The three lowest ¹P° levels of He, with the repulsion screened at κ = 1

Two electrons move in continuous space around a fixed nucleus of charge 2. In atomic units,
H = p₁²/2 + p₂²/2 − 2/r₁ − 2/r₂ + exp(−r₁₂)/r₁₂.
The ¹P° sector has L = 1, odd parity and symmetry in the positions of 1 and 2. Its continuum starts at E∞ = −2, the 1s energy of He⁺. Enclose its lowest levels E₁ ≤ E₂ ≤ E₃, relative to the binding energies Bₖ = E∞ − Eₖ, taking the bound on E₄ from a homotopy.

Bounds and the final ranges are rounded outwards (lower ends down, upper ends up), but Ritz values along the path to the nearest. Gaps, shortfalls and margins come from the printed numbers, unless stated otherwise.

The start. Dropping exp(−r₁₂)/r₁₂ leaves the hydrogenic H(0), whose lowest ¹P° levels are at least −2.5000 (1s2p), −2.2223 (1s3p), −2.1250 (1s4p), −2.0800 (1s5p), −2.0556 (1s6p), −2.0409 (1s7p), −2.0313 (1s8p), −2.0247 (1s9p) and −2.0200 (1s10p).

The homotopy. H(t) = H(0) + t × exp(−r₁₂)/r₁₂ increases with t, so a lower bound on a level holds for all later t. Each step picks a t at which level j is still under the known bound ρ on level j + 1, and bounds level j by Temple's inequality, Eⱼ ≥ ⟨H⟩ − σ²/(ρ − ⟨H⟩), for a function of 161 terms with variance σ². It starts from H(0)'s level 5, and rounds each bound down:
t | known | ⟨H(t)⟩ | σ² | new
1 | E₅ ≥ −2.0556 | −2.07478 | 3.93e-6 | E₄ ≥ −2.075
So the index falls from 5 to 4, and that level's Ritz value at t = 1 is −2.0748.

The lowest Ritz values along the path, in the homotopy's space of 161 terms:
t | E₁ | E₂ | E₃ | E₄
0 | −2.5000 | −2.2222 | −2.1250 | −2.0800
0.25 | −2.4727 | −2.2151 | −2.1221 | −2.0785
0.5 | −2.4499 | −2.2088 | −2.1194 | −2.0772
0.75 | −2.4306 | −2.2031 | −2.1170 | −2.0759
1 | −2.4143 | −2.1981 | −2.1149 | −2.0748

Temple and Lehmann. Take the bound on E₄ as ρ = −2.075. No level lies between E₃ and ρ, so (H − E₃)(H + 2.075) ≥ 0. Any ψ with ⟨H⟩ < −2.075 and variance σ² then gives E₃ ≥ ⟨H⟩ − σ²/(−2.075 − ⟨H⟩). Temple's bound uses the third Rayleigh–Ritz function, and Lehmann's the function that maximizes the right-hand side, among
ψ = [w₂P(Ω) + w₁P(Ω − 2)] exp(−2r₁ − 0.42r₂) + w₂P(Ω − 2) exp(−3r₁ − 3r₂) + (1 ↔ 2),
where wⱼ = xⱼ + iyⱼ, and each P(n) is any polynomial of degree n in r₁, r₂, r₁₂ (absent for n < 0). The table gives the Ritz upper bound, that function's variance, the two lower bounds, and the gap from Lehmann to Ritz.
Ω | terms | Ritz | σ² | Temple | Lehmann | gap/B₃ | seconds
1 | 4 | −0.19 | 1.51 | – | – | – | 0.04
2 | 12 | −2.113 | 0.00507 | −2.25 | −2.158 | 0.39 | 0.1
3 | 28 | −2.1144 | 0.00461 | −2.24 | −2.1223 | 0.069 | 0.2
4 | 55 | −2.11476 | 0.00144 | −2.151 | −2.11552 | 0.0066 | 0.5
5 | 96 | −2.11485 | 2.78e-4 | −2.1219 | −2.11518 | 0.0029 | 1
6 | 154 | −2.11487 | 4.05e-5 | −2.1159 | −2.11504 | 0.0015 | 3
Up to Ω = 1 the Ritz value exceeds −2.075, so no lower bound is given. Interval arithmetic certifies −2.11504 ≤ E₃ ≤ −2.11487, and the upper bound gives the scale B₃ ≈ 0.1149.

A certificate of 10 terms:
ψ = (1 + 0.59r₂ + 0.027r₁₂ − 0.36r₂² − 0.0016r₁₂² + 0.031r₂³) w₂ exp(−2r₁ − 0.42r₂) + (−0.061r₂ + 0.064r₁₂) w₁ exp(−2r₁ − 0.42r₂) + (1.9r₁ + 2.3r₁₂) w₂ exp(−3r₁ − 3r₂) + (1 ↔ 2)
has ⟨H⟩ ≈ −2.10452 and σ² ≈ 5.74e-4. Subtracting 5.74e-4/0.02952 gives E₃ ≥ −2.1240, which is 0.079 B₃ short of the upper bound. Refitting without each term in turn, with unrounded coefficients, multiplies the shortfall by 1.1, 1.1, 1.0, 2.3, 1.0, 5.1, 1.1, 1.1, 1.1, 1.2.

What mattered for E₃. With the space at Ω = 5 restricted in one way at a time, the unrounded bounds lie this far from the unrounded Ritz value at Ω = 6, in units of B₃:
restriction | terms | Ritz above | Lehmann below
full space | 96 | 1.3e-4 | 0.0027
without exp(−3r₁ − 3r₂) | 76 | 0.0023 | 0.0030
no r₁₂ in P | 41 | 0.0033 | 0.0033
even powers of r₁₂ in P | 60 | 0.0012 | 0.0032
P linear in r₁₂ | 68 | 2.9e-4 | 0.0031
P quadratic in r₁₂ | 84 | 1.3e-4 | 0.0028
only the factor w₂ | 76 | 1.6e-4 | 0.0028

Level 2. The lower bound on E₃, rounded down, now serves as ρ = −2.1151, with
ψ = [w₂P(Ω) + w₁P(Ω − 2)] exp(−2r₁ − 0.95r₂) + w₂P(Ω − 2) exp(−3r₁ − 3r₂) + (1 ↔ 2).
Ω | terms | Ritz | σ² | Temple | Lehmann | gap/B₂ | seconds
1 | 4 | −1.97 | 0.352 | – | – | – | 0.03
2 | 12 | −2.1788 | 0.0388 | −2.79 | −2.35 | 0.86 | 0.1
3 | 28 | −2.1956 | 0.00766 | −2.291 | −2.207 | 0.058 | 0.2
4 | 55 | −2.19788 | 0.00104 | −2.211 | −2.19887 | 0.0050 | 0.5
5 | 96 | −2.198086 | 1.02e-4 | −2.1994 | −2.198167 | 4.1e-4 | 1
6 | 154 | −2.1981012 | 7.04e-6 | −2.198187 | −2.1981065 | 2.7e-5 | 3
Up to Ω = 1 the Ritz value exceeds −2.1151, so no lower bound is given. So −2.1981065 ≤ E₂ ≤ −2.1981012, and the upper bound gives the scale B₂ ≈ 0.1981.

A certificate of 9 terms:
ψ = (1 + 0.376r₁₂ + 0.165r₂² − 0.0614r₁r₂ + 0.0608r₁r₁₂ − 0.105r₁₂² − 0.0694r₂³ − 0.0284r₂²r₁₂ + 0.0267r₂r₁₂²) w₂ exp(−2r₁ − 0.95r₂) + (1 ↔ 2)
has ⟨H⟩ ≈ −2.1915 and σ² ≈ 0.00183. Subtracting 0.00183/0.0764 gives E₂ ≥ −2.216, which is 0.090 B₂ short of the upper bound. Refitted without each term in turn, the shortfall grows by factors of 6.7, 3.9, 3.0, 1.5, 1.5, 2.9, 4.6, 1.2, 1.5.

Where the slack in E₂ is. By quadrature, each range of the larger distance holds these shares of the Ritz function's probability and variance:
max(r₁, r₂) | probability at Ω = 5 | σ² at Ω = 2 | σ² at Ω = 5
below 0.2 | < 0.1% | 3.6% | 23.6%
0.2 to 1 | 0.6% | 58.2% | 37.9%
1 to 7 | 46.9% | 34.7% | 27.9%
7 to 20 | 52.5% | 3.5% | 10.6%
above 20 | < 0.1% | < 0.1% | < 0.1%

Level 1. The lower bound on E₂, rounded down, now serves as ρ = −2.199, with
ψ = [w₂P(Ω) + w₁P(Ω − 2)] exp(−2r₁ − 1.4r₂) + w₂P(Ω − 2) exp(−3r₁ − 3r₂) + (1 ↔ 2).
Ω | terms | Ritz | σ² | Temple | Lehmann | gap/B₁ | seconds
0 | 1 | −2.17 | 0.521 | – | – | – | 0.02
1 | 4 | −2.386 | 0.0634 | −2.73 | −2.58 | 0.47 | 0.04
2 | 12 | −2.4120 | 0.01004 | −2.460 | −2.4198 | 0.019 | 0.1
3 | 28 | −2.41414 | 0.00115 | −2.4195 | −2.41478 | 0.0015 | 0.3
4 | 55 | −2.4142776 | 6.95e-5 | −2.41461 | −2.414333 | 1.3e-4 | 0.5
5 | 96 | −2.4142836 | 4.78e-6 | −2.414306 | −2.4142896 | 1.4e-5 | 1
6 | 154 | −2.414283853 | 2.90e-7 | −2.4142853 | −2.41428444 | 1.4e-6 | 3
Up to Ω = 0 the Ritz value exceeds −2.199, so no lower bound is given. At Ω = 2, by the unrounded values, Lehmann gives up about 0.0028 in ⟨H⟩ to cut σ² from 0.01004 to 0.00220. So −2.41428444 ≤ E₁ ≤ −2.414283853, and the upper bound gives the scale B₁ ≈ 0.4143.

A certificate of 8 terms:
ψ = (1 + 1.2r₂ + 0.24r₁₂ − 0.42r₁r₂ + 0.4r₁r₁₂ + 0.18r₂³ + 0.13r₁r₂r₁₂ − 0.13r₁r₁₂²) w₂ exp(−2r₁ − 1.4r₂) + (1 ↔ 2)
has ⟨H⟩ ≈ −2.41349 and σ² ≈ 0.00192. Subtracting 0.00192/0.21449 gives E₁ ≥ −2.4225, which is 0.020 B₁ short of the upper bound. Refitted without each term in turn, the shortfall grows by factors of 8.3, 6.3, 2.1, 3.4, 3.3, 11, 2.1, 2.4.

Uncertified moments of three trial functions for E₁, where a cusp is the mean logarithmic slope of ψ at contact:
function | Ritz, Ω = 2 | Lehmann, Ω = 2 | Ritz, Ω = 6
⟨r₁⟩ = ⟨r₂⟩ | 1.848 | 1.759 | 1.915
⟨r₁₂⟩ | 3.018 | 2.843 | 3.152
⟨1/r₁₂⟩ | 0.4108 | 0.4358 | 0.4000
cusp in r₁ (Kato's value: −2) | −2.013 | −1.999 | −2.000

What the starting level buys:
start at t = 0 | steps in t | E₄ ≥ | margin over E₃'s upper bound, in B₃
E₄ ≥ −2.08 | none | −2.08 | 0.30
E₅ ≥ −2.0556 | 1 | −2.075 | 0.35
E₆ ≥ −2.0409 | 1, 1 | −2.075 | 0.35
E₇ ≥ −2.0313 | 1, 1, 1 | −2.075 | 0.35
E₈ ≥ −2.0247 | 1, 1, 1, 1 | −2.075 | 0.35
E₉ ≥ −2.02 | 1, 1, 1, 1, 1 | −2.075 | 0.35

What follows. One unit of energy is about 27.211 eV, and the approximate values come from the lower ends. The last 2 columns show how far each lower bound falls short of the best upper one, divided by that level's scale.
k | Bₖ | ≈ Bₖ in eV | H(0) | Lehmann
1 | 0.414283853 to 0.414284440 | 11.3 | 0.21 | 1.4e-6
2 | 0.1981012 to 0.1981065 | 5.39 | 0.12 | 2.7e-5
3 | 0.11487 to 0.11504 | 3.13 | 0.088 | 0.0015
The fourth ¹P° level is bound by at most 0.075.